Three spinless fermions in a triple well, in one dimension

Three spinless fermions (ħ = m = 1) move in the continuum on the whole line, in the potential v(x) = −4 exp(−(x + 2.5)²) − 4 exp(−x²) − 4 exp(−(x − 2.5)²). They have the softened dipolar repulsion w(r) = 0.5/(r² + 0.5625)^(3/2). E is the lowest level, and E′ the second level.

Bounds, including those on v and orbital energies, are rounded outwards (lower ones down, upper ones up). Gaps come from the printed numbers.

Cutting the line at ±9 with Neumann conditions can only lower E, and v ≥ −0.001 outside. With one, two or three particles out there, their repulsion dropped and the rest bounded as below, the energy is at least −5.796 − 0.001 = −5.797, −2.984 − 2 × 0.001 = −2.986 or −3 × 0.001 = −0.003. So a lower bound for |x| < 9 holds on the whole line, up to −5.797.

Inside the cuts, orbitals 1 to 5 have energies of at least −2.9838, −2.8402, −2.7138, −1.3176, −0.8506. Dropping w gives E ≥ −2.9838 − 2.8402 − 2.7138 = −8.5378.

A preliminary trial state gives E ≤ −8.43. Bazley's inequality w ≥ P[P(w + c)⁻¹P]⁻¹P − c holds for any projection P and shift c > 0. If P keeps the orbital products with energy under the cutoff −8.43 + 3c, all others stay at or above −8.43, and a finite matrix gives the bound. Projected singly, the pairs in the orbitals (1,2,3), even or odd under exchange, would trade means for harmonic means:
pair | number | ⟨w⟩ | 1/⟨1/(w + 0.3)⟩ − 0.3
(1,2) odd | 1 | 0.169 − 0.138 ≈ 0.031 | 0.025
(1,3) odd | 1 | 0.268 − 0.218 ≈ 0.050 | 0.042
(2,3) odd | 1 | 0.237 − 0.208 ≈ 0.029 | 0.022
First order is about −8.5378 + 0.031 + 0.050 + 0.029 ≈ −8.428. The cutoff −7.53 keeps one state and gives −8.447. The best trial state's main configurations in the first eight orbitals have these uncertified weights.
orbitals | energy | in that matrix's lowest state | in the best trial state
(1,2,3) | −2.9838 − 2.8402 − 2.7138 = −8.5378 | 1.0000 | 0.9985
(1,3,4) | −2.9838 − 2.7138 − 1.3176 = −7.0152 | left out | 0.0009
(2,3,5) | −2.8402 − 2.7138 − 0.8506 = −6.4046 | left out | 0.0003
all others | – | under 0.0005 | 0.0003

Rayleigh–Ritz with walls at ±9 gives upper bounds, and gaps are relative to w's effect, 0.107.
c | cutoff | Neumann states | lower | upper | gap | time
0.3 | −7.53 | 1 | −8.447 | −8.427 | 19% | 30 ms
0.7 | −6.33 | 7 | −8.4354 | −8.4301 | 5.0% | 40 ms
1 | −5.43 | 19 | −8.4340 | −8.4302 | 3.6% | 40 ms
1.5 | −3.93 | 49 | −8.4325 | −8.4308 | 1.6% | 40 ms
2 | −2.43 | 122 | −8.43183 | −8.43105 | 0.73% | 70 ms
3 | 0.57 | 403 | −8.43145 | −8.43119 | 0.24% | 0.16 s
5 | 6.57 | 1459 | −8.431299 | −8.431252 | 0.044% | 1.6 s
So −8.431299 ≤ E ≤ −8.431252. Removing particles in turn leaves two particles in [−5.79569, −5.79568], costing 2.635562 to 2.635619, then one particle in [−2.98372, −2.98371], costing 2.81196 to 2.81198.

The same method encloses the other states.
state | bound without w (inside the cuts) | main orbitals and weight | lower | upper | minus E
second level | −7.1416 | (1,2,4), 95% | −6.9105 | −6.9089 | [1.520752, 1.522399]
third level | −7.0152 | (1,3,4), 93% | −6.7286 | −6.7266 | [1.702652, 1.704699]

Other repulsions give:
w | E | E′ − E
0.05/(r² + 0.5625)^(3/2) | [−8.52675, −8.52673] | [1.41127, 1.41133]
0.125/(r² + 0.5625)^(3/2) | [−8.51048, −8.51044] | [1.43257, 1.43277]
0.25/(r² + 0.5625)^(3/2) | [−8.48372, −8.48363] | [1.46509, 1.46570]
0.75/(r² + 0.5625)^(3/2) | [−8.38062, −8.38018] | [1.56668, 1.56962]